One proton and six neutrons in the 0h11/2 shell with a delta force: bounds on the lowest I = 39/2, T = 5/2 level

One proton and six neutrons occupy one j = 11/2 orbit, a finite basis of 24 states. In MeV,
H = −2 n₀ − 2.04 n₁ − 0.49 n₂ − 0.85 n₃ − 0.26 n₄ − 0.64 n₅ − 0.16 n₆ − 0.61 n₇ − 0.11 n₈ − 0.71 n₉ − 0.06 n₁₀ − 1.32 n₁₁,
where n_J counts the pairs of angular momentum J = 0, …, 11 (isospin 1 for even J, 0 for odd). The pair energies are those of an attractive contact force whose spin-triplet strength is 2 times its singlet strength, scaled and rounded. Bound E, the lowest of the five levels with total spin I = 39/2 and isospin T = 5/2.

Bounds are rounded outwards (lower ones down, upper ones up), and the certificate's collected terms down. Gaps and percentages come from the printed numbers.

⟨H⟩ depends only on the mean n_J ≥ 0, so minimizing it under any conditions that every state obeys bounds E from below. There are 7·6/2 = 21 pairs, so E ≥ 21·(−2.04) = −42.84. Written as a sum over pairs, T² fixes Y = n₀ + n₂ + n₄ + n₆ + n₈ + n₁₀ at T(T + 1)/2 + 3·7·5/8 = 35/2. Likewise I² fixes X = 2 n₁ + 6 n₂ + 12 n₃ + 20 n₄ + 30 n₅ + 42 n₆ + 56 n₇ + 72 n₈ + 90 n₉ + 110 n₁₀ + 132 n₁₁ at I(I + 1) + 7·5·j(j + 1) = 1599/4 + 5005/4 = 1651. These sum rules give −18.651, at n₀ = 368/55, n₁₀ ≈ 10.81 and n₁₁ = 7/2.

The square of the rank-k multipole operator (k = 2, …, 11) can't be negative. Recoupled into pairs, it is G_k = 7 + 2 Σ R_k(J) n_J ≥ 0, with R_k(J) = −12(−1)^J{11/2 11/2 J; 11/2 11/2 k} (a 6j symbol). The isovector one (k ≥ 1) is G′_k = 21 + 2 (Σ_(J even) − 3 Σ_(J odd)) R_k(J) n_J ≥ 0. The SO(5) quasi-spin Casimir gives n₀ = [(7 − v)(23 − v)/4 + t(t + 1) − 35/4]/12 at seniority v and reduced isospin t. State counting allows (v, t) = (5, 3/2) and (7, 5/2), with n₀ = 1/3 and 0, so n₀ ≤ 1/3.

Of these 22 inequalities the minimum violates eight. Each step imposes the violated one that raises the bound most. Only the closest runners-up are named, and bounds come from the unrounded minima.
1. Imposing n₀ ≤ 1/3 gives E ≥ −9.847, at n₀ = 1/3, n₁ = 7/2, n₂ ≈ 2.349 and n₁₀ ≈ 14.817. In its place, G₃ (which was −13) would give −12.823, G₅ (which was −13) would give −13.114 and G₇ (which was −7.6) would give −14.800.
2. G₃ = 7 − (6006 n₀ + 4998 n₁ + 3198 n₂ + 1006 n₃ − 1058 n₄ − 2450 n₅ − 2730 n₆ − 1722 n₇ + 294 n₈ + 2358 n₉ + 2574 n₁₀ − 2178 n₁₁)/3003 is −14.7 there. Imposing G₃ ≥ 0 gives E ≥ −8.519, at n₀ = 1/3, n₂ ≈ 4.24, n₆ ≈ 3.81, n₁₀ ≈ 9.12 and n₁₁ = 7/2. In its place, G₅ (which was −7.6) would give −9.209, G′₄ (which was −6.4) would give −9.620 and G₄ (which was −0.19) would give −9.830.
3. G₅ = 7 − (14586 n₀ + 8466 n₁ − 102 n₂ − 5950 n₃ − 5695 n₄ − 307 n₅ + 4953 n₆ + 4269 n₇ − 2445 n₈ − 5625 n₉ + 4851 n₁₀ − 1089 n₁₁)/7293 is −1.74 there. Imposing G₅ ≥ 0 gives E ≥ −8.469, at n₀ = 1/3, n₂ ≈ 4.093, n₆ ≈ 3.005, n₈ ≈ 1.824, n₁₀ ≈ 8.244 and n₁₁ = 7/2.
Now all 22 hold. For a certificate, subtract the conditions with rounded multipliers, collect terms, and give all 21 pairs the lowest coefficient:
H ≥ H − 1.3315 (1/3 − n₀) − 0.1022 G₃ − 0.028924 G₅ − 1.5359 (Y − 35/2) − 0.0041193 (X − 1651)
≥ 32.31751 − 1.94216 n₀ − 1.84457 n₁ − 1.94219 n₂ − 0.88880 n₃ − 1.93688 n₄ − 0.84818 n₅ − 1.94218 n₆ − 0.88236 n₇ − 1.94219 n₈ − 1.02280 n₉ − 1.94219 n₁₀ − 1.94219 n₁₁
≥ 32.31751 − 21·1.94219 ≥ −8.469.
Leaving out one group at a time, the linear program falls to −10.708 without seniority and to −9.620 without the odd-rank G_k, and can spare the G′_k or the even-rank G_k.

Trial states in this sector bound E from above. One of greatest G₂, with n_J ≈ 0.09, 0, 1.40, 0.22, 1.61, 0.19, 2.53, 0.30, 4.11, 0.90, 7.76, 1.88, gives E ≤ −6.217. The best I = 39/2, T = 5/2 vector in 12 determinants (10 ms), with n_J ≈ 0.31, 0, 1.00, 0.14, 1.16, 0.17, 2.71, 0.29, 5.49, 1.07, 6.84, 1.84, gives E ≤ −6.449. The best vector's excess of 2.020 MeV over −8.469 comes from the certificate's terms (multiplier times value in the unrounded state), led by 0.91939·1.07 for n₉ (49%), 1.05983·0.291 for n₇ (15%), 0.1022·2.53 for G₃ (13%), 1.09401·0.170 for n₅ (9%) and 1.05339·0.136 for n₃ (7%).

For O of the form a†a†a† (T1) or a†a†a (T2), the three-body terms of O†O + OO† ≥ 0 cancel, which leaves 61 matrix conditions on the n_J, of size ≤ 12. Step 3 violates eleven, above all T2 at rank 5/2 and isospin 1/2. That one implies −24 n₀ − 9 n₁ − 26 n₂ + 34 n₃ + 83 n₄ + 8 n₅ − 3 n₆ + 21 n₇ + 17 n₈ + 32 n₉ − 19 n₁₀ + 17 n₁₁ ≥ 0, where step 3 has −190, and this cut alone gives −8.406. With all 61, a minimum (uncertified) has n_J ≈ 0.33, 0.31, 1.98, 0, 1.60, 0, 2.18, 0, 3.89, 0.28, 7.51, 2.91.
conditions | E ≥ | gap | time
sum rules | −18.651 | 616% | <1 ms
linear program | −8.469 | 102% | 3 ms
+ T1 | −8.469 | 102% | 40 ms
+ T2 | −7.958 | 76% | 0.1 s
Gaps to the upper bound are shares of the 1.98 MeV spread of the pair energies. So −7.958 ≤ E ≤ −6.449 MeV, with the lower bound from the T2 row, whose own certificate isn't printed.

Nearby spins have these numbers of levels, two lower bounds and upper bound.
I | levels | linear program | + T1, T2 | E ≤
31/2 | 17 | −9.933 | −9.625 | −7.837
33/2 | 13 | −8.915 | −8.593 | −7.009
35/2 | 10 | −9.332 | −8.942 | −7.648
37/2 | 7 | −8.629 | −8.182 | −6.816
39/2 | 5 | −8.469 | −7.958 | −6.449
41/2 | 3 | −8.300 | −7.722 | −6.277
43/2 | 2 | −8.123 | −7.473 | −6.296
45/2 | 1 | −7.494 | −6.732 | −5.470
A further trial vector, of unrestricted spin, puts the lowest T = 5/2 level at or below −10.065. Run on all 24 possible spins, listed or not, the linear program leaves I ≤ 27/2 for it, the least bound among the rest being −10.054 at I = 29/2. Adding T1 and T2 excludes no more.